A correlation in the lattice gas on the square lattice with two types of bond

The infinite square lattice has sites A and B in each cell (x,y). With a bare letter meaning cell 0, the bonds of type 1 are the translates of A–A(0,1) and A–B; those of type 2 are the translates of A–B(−1,0) and B–B(0,1). Each site holds n = 0 or 1 particles. The Boltzmann weight has a factor (1/3)^(nᵢnⱼ) for each bond of type 1, 5^(nᵢnⱼ) for each bond of type 2 and (1/5)^nᵢ for each site. Bound ⟨nᵢnⱼ⟩ on sites A and B(−1,0), averaged over the lattice's symmetries, in any periodic Gibbs state.

Bounds are rounded outwards (lower ones down, upper ones up), and the gaps between them come from the printed numbers.

Averaging over lattice symmetries keeps a state Gibbs. In a Gibbs state any finite set of free sites has Boltzmann probabilities given its boundary (the Dobrushin–Lanford–Ruelle equations), but the boundary's distribution is unknown. So any quantity's average lies between its least and greatest conditional mean, and terms that average to zero by symmetry may be added to it first. The tables give these conditional means, with one boundary state for each distinct row of means, and in each ⟨X⟩ is the wanted average.

Let site 0 = A be free, with the boundary 1 = A(0,1), 2 = A(0,−1), 3 = B, 4 = B(−1,0). Take X = n₀n₄, Y = n₃ and V = n₄. By symmetry ⟨Y⟩ = ⟨V⟩.
boundary | odds 0:1 | X | Y | V | X + (1/4)(Y − V)
0000 | 5:1 | 0 | 0 | 0 | 0
0001 | 1:1 | 1/2 | 0 | 1 | 1/4
0010 | 15:1 | 0 | 1 | 0 | 1/4
0011 | 3:1 | 1/4 | 1 | 1 | 1/4
0101 | 3:1 | 1/4 | 0 | 1 | 0
0111 | 9:1 | 1/10 | 1 | 1 | 0.100
1101 | 9:1 | 1/10 | 0 | 1 | −0.150
1111 | 27:1 | 1/28 | 1 | 1 | 0.036
X is least at 0000 and 0010, so ⟨X⟩ ≥ 0. X + (1/4)(Y − V) is greatest at 0001, 0010 and 0011, so ⟨X⟩ ≤ 1/4.

Using every such identity gives a linear program for the boundary states' probabilities. Each row below adds one set of free sites, which replaces any that it contains. Gaps are relative to |⟨nᵢnⱼ⟩|, which is 0.156 at the last row's midpoint.
region added | unknowns | ⟨nᵢnⱼ⟩ ≥ | ⟨nᵢnⱼ⟩ ≤ | gap | time
each single site | 24 | 0.104 | 0.192 | 56% | 0.01 s
B(−1,0), A | 40 | 0.131 | 0.178 | 30% | <0.01 s
A, A(0,1) | 76 | 0.134 | 0.170 | 23% | 0.02 s
A, B | 116 | 0.137 | 0.169 | 21% | 0.04 s
B(−1,0), A, A(0,1) | 168 | 0.143 | 0.166 | 15% | 0.04 s
B(−1,−1), B(−1,0), A | 296 | 0.145 | 0.165 | 13% | 0.1 s
B(−1,0), A, B(−1,1), A(0,1) | 176 | 0.145 | 0.164 | 12% | 0.04 s
A, B(−1,1), A(0,1), B(0,1), A(0,2) | 280 | 0.148 | 0.162 | 9.0% | 0.1 s
B(−1,0), A, B(−1,1), A(0,1), B(0,1), A(0,2) | 512 | 0.1509 | 0.1601 | 5.9% | 0.5 s
B(−1,0), A, B(−1,1), A(0,1), B(0,1), B(−1,2), A(0,2) | 544 | 0.1518 | 0.1594 | 4.9% | 0.4 s

In row 8, the range is [0.019, 0.336] from one region and its own symmetries alone, [0.133, 0.171] with identities between single sites and [0.147, 0.163] with those between pairs. With the weight (1/3)^(nᵢnⱼ) changed to w^(nᵢnⱼ), row 8 gives [0.107, 0.128] at w = 1/8, [0.121, 0.140] at w = 1/5, [0.187, 0.198] at w = 1/2 and [0.235, 0.245] at w = 2/3.